A one-dimensional cluster A₂BC with contact forces

The real line holds two bosons A of mass 9, one particle B of mass 1 and one particle C of mass 9. H = Σpᵢ²/2mᵢ + Σgᵢⱼδ(xᵢ − xⱼ) over six pairs (ħ = 1), where g(AA) = 1, g(AB) = −3, g(AC) = −2 and g(BC) = −2. Is A₂BC stable, and where is the bottom E of its spectrum?

Decimal bounds, including those on the margin of stability, are rounded outwards (lower ones down, upper ones up). Percentages come from the printed bounds.

A pair of reduced mass μ has the cusp exp(−κ|x|), with κ = −μg: κ(AA) = −1 × 9/2 = −9/2, κ(AB) = 3 × 9/10 = 27/10, κ(AC) = 2 × 9/2 = 9 and κ(BC) = 2 × 9/10 = 9/5. So AB is bound at −½ × 27/10 × 3 = −81/20, AC is bound at −½ × 9 × 2 = −9 and BC is bound at −½ × 9/5 × 2 = −9/5.

Hall–Post: the internal kinetic energy is the sum of the pairs' relative ones with weights (mᵢ + mⱼ)/28, and each weight divides that pair's energy. Dropping the AA repulsion leaves E ≥ −2 × (81/20)/(5/14) − 2 × 9/(9/14) − (9/5)/(5/14) = −1393/25 = −55.7200.

Barta: E is at least the least Hψ/ψ of any positive ψ. The product ψ of the six cusps cancels every δ, and decays in each gap at the rate a = Σκ of the pairs spanning it. With vᵢ = −∂ᵢ ln ψ/mᵢ, the six orderings up to reflection have
ordering | a | v | Hψ/ψ = −Σ½mv² | probability
AABC | 36/5, 117/5, 99/5 | −4/5, −9/5, 18/5, 11/5 | −72/25 − 729/50 − 162/25 − 1089/50 = −1143/25 | 4/93
AACB | 36/5, 117/5, 36/5 | −4/5, −9/5, 9/5, 36/5 | −72/25 − 729/50 − 729/50 − 648/25 = −1449/25 | 11/93
ABAC | 36/5, 9, 99/5 | −4/5, −9/5, −6/5, 11/5 | −72/25 − 81/50 − 162/25 − 1089/50 = −819/25 | 52/465
ABCA | 36/5, 9, 36/5 | −4/5, −9/5, 1/5, 4/5 | −72/25 − 81/50 − 9/50 − 72/25 = −189/25 | 143/465
ACAB | 36/5, 9, 36/5 | −4/5, −1/5, 1/5, 36/5 | −72/25 − 9/50 − 9/50 − 648/25 = −729/25 | 143/465
BAAC | 36/5, 9, 99/5 | −36/5, −1/5, −6/5, 11/5 | −648/25 − 9/50 − 162/25 − 1089/50 = −1359/25 | 52/465
The least value, in AACB, proves E ≥ −1449/25 = −57.9600. The probabilities go as 1/Πa, and averaging gives E ≤ −23139/775 ≤ −29.8567.

The v need not be a gradient. Squaring ∂ᵢ + mᵢvᵢ proves E ≥ −max Σ½mv² whenever the separation speeds of two neighbours, before and after their exchange, add up to at least −2g: −2 for AA, 6 for AB, 4 for AC and 4 for BC. The optimum rounds to this, with v reversed and negated in mirror images.
ordering | v | Σ½mv²
AABC | −0.67, −1.67, 2.67, 2.03 | 36.6786
AACB | −0.49, −1.49, 1.32, 5.96 | 36.6725
ABAC | −1.76, −1.85, −0.19, 2.15 | 36.61415
ABCA | −2, −1.73, 0.27, 1.93 | 36.58655
ACAB | −1.48, −0.22, 0.97, 6.7 | 36.75365
BAAC | −6.11, −0.02, −1.02, 1.72 | 36.66245
In ACAB, for instance, AC has 1.26 + 2.74 = 4 with CAAB, CA has 1.19 + 2.81 = 4 with AACB and AB has 5.73 + 0.27 = 6 with ACBA. Hence E ≥ −36.75365.

For an upper bound, let the rate in a gap depend freely on the two groups that it separates: a = 11.4 for A–ABC, 6.5 for B–A₂C, 18.7 for C–A₂B, 21.9 for A₂–BC and 13 for AB–AC.
ordering | probability | v | Σ½mv² | contacts Σga
AABC | 0.0620 | −19/15, −7/6, 3.2, 187/90 | 37.89 | 11.4 − 65.7 − 37.4 = −91.7
AACB | 0.1784 | −19/15, −7/6, 77/45, 6.5 | 47.65 | 11.4 − 43.8 − 13 = −45.4
ABAC | 0.1045 | −19/15, −1.6, −19/30, 187/90 | 29.73 | −34.2 − 39 − 37.4 = −110.6
ABCA | 0.1714 | −19/15, −1.6, 8/45, 19/15 | 15.86 | −34.2 − 26 − 22.8 = −83
ACAB | 0.3005 | −19/15, −8/45, 13/18, 6.5 | 30.83 | −22.8 − 26 − 19.5 = −68.3
BAAC | 0.1832 | −6.5, −13/18, −19/30, 187/90 | 44.70 | −19.5 + 13 − 37.4 = −43.9
The unrounded entries give E ≤ −34.0013, and sums of 3, 8 and 24 such functions, with identical particles told apart and then symmetrized, give −34.1510, −34.7098 and −34.7740 (0.84 s).

Against E ≤ −34.7740, relative gaps are 60% for Hall–Post, 67% for Barta and 5.5% for the unrounded v, whose bound is −36.6786 (10 ms). Dropping the AA repulsion lowers that to −41.150. Uncertified, the optimum's multipliers (and the trial state) give probability 0.270 (0.294) to ACAB, 0.232 (0.194) to AACB and 0.233 (0.191) to BAAC, the trial state's three likeliest orderings, while ⟨δ⟩ is 2.94 (4.56) for AA, 4.81 (4.55) for AB, 9.48 (9.40) for AC and 4.75 (4.56) for BC.

The same bound on the fragments gives thresholds of at least −18.8833 for A + ABC, at least −16.2167 for B + A₂C, −261/20 for AB + AC, at least −10.8201 for C + A₂B and −9/5 for A₂ + BC. So A₂BC is stable, by at least 15.8907, or about 46% of |E|.